Casimir bounds for V₁₀ as a 10-site fragment of the face-centred cubic lattice

All 10 sites are V⁴⁺ (s = 1/2). H = Σ J Sᵢ·Sⱼ over 16 bonds (model values, cm⁻¹):
J = 20 on 1–2, 1–4, 1–5, 2–3, 2–4, 2–5, 2–6, 3–5, 4–5, 4–6, 4–8, 5–8, 5–10, 6–7, 6–9, 7–9
Bound E₀, the lowest of its 1024 energies, by splitting H into solvable pieces.

Bounds are rounded outwards (lower ones down, upper ones up). Gaps, the slack and its shares come from the printed numbers.

If H is a sum of pieces, E₀ is at least the sum of their lowest eigenvalues. S(A) sums the spins on the sites A, so S(A)² = Σ s(s+1) + 2Σ Sᵢ·Sⱼ. Two such spins of sizes a and b, coupled to c (written a ⊗ b → c), have S(A)·S(B) = [c(c+1) − a(a+1) − b(b+1)]/2. Images are under the 4 symmetries generated by (7 9) and (2 4)(3 8).

Minimizing each bond, E₀ ≥ −16×20×(1/2)×(1/2 + 1) = −240. That would need S₅·S(1,2,3,4,8,10) = −6×0.75 = −4.5, below its minimum −2.

A star is a site with some of its neighbours. A linear program shares the couplings among stars:
  10 S₂·S(1,3,4,5,6) ≥ −10×(1/2)×(5/2 + 1) = −17.5; likewise S₄·S(1,2,5,6,8)
  10 S₅·S(1,2,3,8,10) ≥ −10×(1/2)×(5/2 + 1) = −17.5; likewise S₅·S(1,3,4,8,10)
  10 S₆·S(2,4,7,9) ≥ −10×(1/2)×(2 + 1) = −15
  10 S₂·S(1,3) ≥ −10×(1/2)×(1 + 1) = −10; likewise S₄·S(1,8)
  10 S₇·S(6,9) ≥ −10×(1/2)×(1 + 1) = −10; likewise S₉·S(6,7)
Pairs in several pieces get their full J: 2×10 = 20 on 1–2, 1–5, 2–3, 2–4, 2–5, 2–6, 3–5, 5–10, 6–7, 7–9 (and pairs equivalent by symmetry). So E₀ ≥ −2×17.5 − 2×17.5 − 15 − 2×10 − 2×10 = −125. No weights do better: ⟨Sᵢ·Sⱼ⟩ = −0.5 on 1–2, 1–4, 2–3, 3–5, 4–8, 5–8, 6–7, 6–9, 7–9; −0.25 on 1–5, 2–4, 2–5, 2–6, 4–5, 4–6, 5–10 obeys all such inequalities at this energy. But it makes S(6,7,9)² = 2.25 + 2×(−3×0.5) = −0.75, below its minimum 0.75.

Adding triangles and tetrahedra:
  (20/3) S₅·S(1,3,8,10) ≥ −(20/3)×(1/2)×(2 + 1) = −10
  (20/3) S₂·S(1,3,6) ≥ −(20/3)×(1/2)×(3/2 + 1) = −25/3; likewise S₄·S(1,6,8)
  (10/3) S(1,2,4)² ≥ (10/3)×(1/2)×(3/2) = 5/2
  (10/3) S(1,2,5)² ≥ (10/3)×(1/2)×(3/2) = 5/2; likewise S(1,4,5)²
  (20/3) S(2,3,5)² ≥ (20/3)×(1/2)×(3/2) = 5; likewise S(4,5,8)²
  (20/3) S(2,4,6)² ≥ (20/3)×(1/2)×(3/2) = 5
  10 S(6,7,9)² ≥ 10×(1/2)×(3/2) = 15/2
  (40/3) S₅·S₁₀ ≥ −(40/3)×(1/2)×(1/2 + 1) = −10
Pairs in several pieces get their full J: 3×20/3 = 20 on 1–2, 1–5; 40/3 + 20/3 = 20 on 2–3, 2–4, 2–5, 2–6, 3–5, 5–10 (and pairs equivalent by symmetry). Subtract the squares' s(s+1) terms, 120×(3/4) = 90. So E₀ ≥ −10 − 2×25/3 + 5/2 + 2×5/2 + 2×5 + 5 + 15/2 − 10 − 90 = −290/3. Bicliques such as S(2,4)·S(1,5,6) gain nothing.

Any state's mean energy bounds E₀ from above. A collinear state with 2, 4, 5, 7 down frustrates 2–4, 2–5, 4–5, 6–9 and gives −12×5 + 4×5 = −40. In a coupled state Sᵢ acts as gᵢS(A) (projection theorem), with g = 1 at first. Joining A to B adds the energy K times the product S(A)·S(B), where K = Σ J gᵢgⱼ over the bonds between them:
  Align S(1,6) to 1: g = 1/2.
  Align S(3,10) to 1: g = 1/2.
  S₇ with S₉, 1/2 ⊗ 1/2 → 0: product (0 − 0.75 − 0.75)/2 = −0.75, K = 20, energy −15.
  S(1,6) with S₂, 1 ⊗ 1/2 → 1/2: product (0.75 − 2 − 0.75)/2 = −1, K = 2×20×(1/2) = 20, energy −20; g scales by (2 − 1)/0.75 = 4/3 and −1/3.
  S(1,2,6) with S₈, 1/2 ⊗ 1/2 → 1: product (2 − 0.75 − 0.75)/2 = 0.25, K = 0, energy 0; g scales by 1/2 and 1/2.
  S(1,2,6,8) with S₄, 1 ⊗ 1/2 → 1/2: product (0.75 − 2 − 0.75)/2 = −1, K = 2×20×(1/3) + 20×(−1/6) + 20×(1/2) = 20, energy −20; g scales by (2 − 1)/0.75 = 4/3 and −1/3.
  S(1,2,4,6,8) with S(3,10), 1/2 ⊗ 1 → 3/2: product (3.75 − 0.75 − 2)/2 = 0.5, K = 20×(−2/9)×(1/2) = −20/9, energy −10/9; g scales by (0.75 + 0.5)/3.75 = 1/3 and 2/3.
  S(1,2,3,4,6,8,10) with S₅, 3/2 ⊗ 1/2 → 1: product (2 − 3.75 − 0.75)/2 = −1.25, K = 20×(4/27) + 20×(−2/27) + 2×20×(1/3) + 20×(−1/9) + 20×(2/9) = 460/27, energy −575/27.
So E₀ ≤ −15 − 2×20 − 10/9 − 575/27 = −2090/27, with S = 1 carried by S(1…6,8,10).

method | certified E₀ | relative gap to −82.207
16 bonds | ≥ −240.000 | 192%
+ 128 stars | ≥ −125.000 | 52%
+ 9 triangles and tetrahedra | ≥ −96.667 | 18%
+ 12 bicliques | ≥ −96.667 | 18%
+ mixtures of S(A)², S(B)², S(A)·S(B) (0.7 s) | ≥ −84.421 | 2.7%
SDP, ⟨O†O⟩ ≥ 0 for O linear in the spins (25 moments, <0.1 s) | ≥ −129.697 | 58%
SDP, O quadratic (269 moments, 0.1 s) | ≥ −82.635 | 0.52%
collinear | ≤ −40.000 | 51%
coupled | ≤ −77.407 | 5.8%
diagonalization (blocks ≤ 90, <0.1 s) | −82.208 to −82.207 | 0

Uncertified ⟨Sᵢ·Sⱼ⟩, averaged over images, in the ground state (coupled state in brackets): −0.363 (−0.417) on 1–2, −0.256 (−0.185) on 1–5, −0.423 (−0.278) on 2–3, 0.145 (0.167) on 2–4, 0.099 (0.116) on 2–5, −0.400 (−0.417) on 2–6, −0.289 (−0.347) on 3–5, −0.495 (−0.417) on 5–10, 0.000 (0.000) on 6–7, −0.750 (−0.750) on 7–9. The last split's slack, −82.207 + 96.667 = 14.46, divides among its pieces by how far their means in that state (from unrounded correlations) exceed their minima:
piece | mean | minimum | share with images
(20/3) S(2,3,5)² | 6.82 | 5 | 25%
(40/3) S₅·S₁₀ | −6.6 | −10 | 24%
(10/3) S(1,2,5)² | 4.03 | 2.5 | 21%
(20/3) S(2,4,6)² | 6.26 | 5 | 9%
(20/3) S₅·S(1,3,8,10) | −8.87 | −10 | 8%
(10/3) S(1,2,4)² | 3.6 | 2.5 | 8%
(20/3) S₂·S(1,3,6) | −7.91 | −25/3 | 6%
10 S(6,7,9)² | 7.5 | 7.5 | 0%
Rounding makes the shares total 101%.

Diagonalization finds S = 1 for the ground state. It puts other total spins, led by 0, above −77.548, so at least 4.659 cm⁻¹ higher.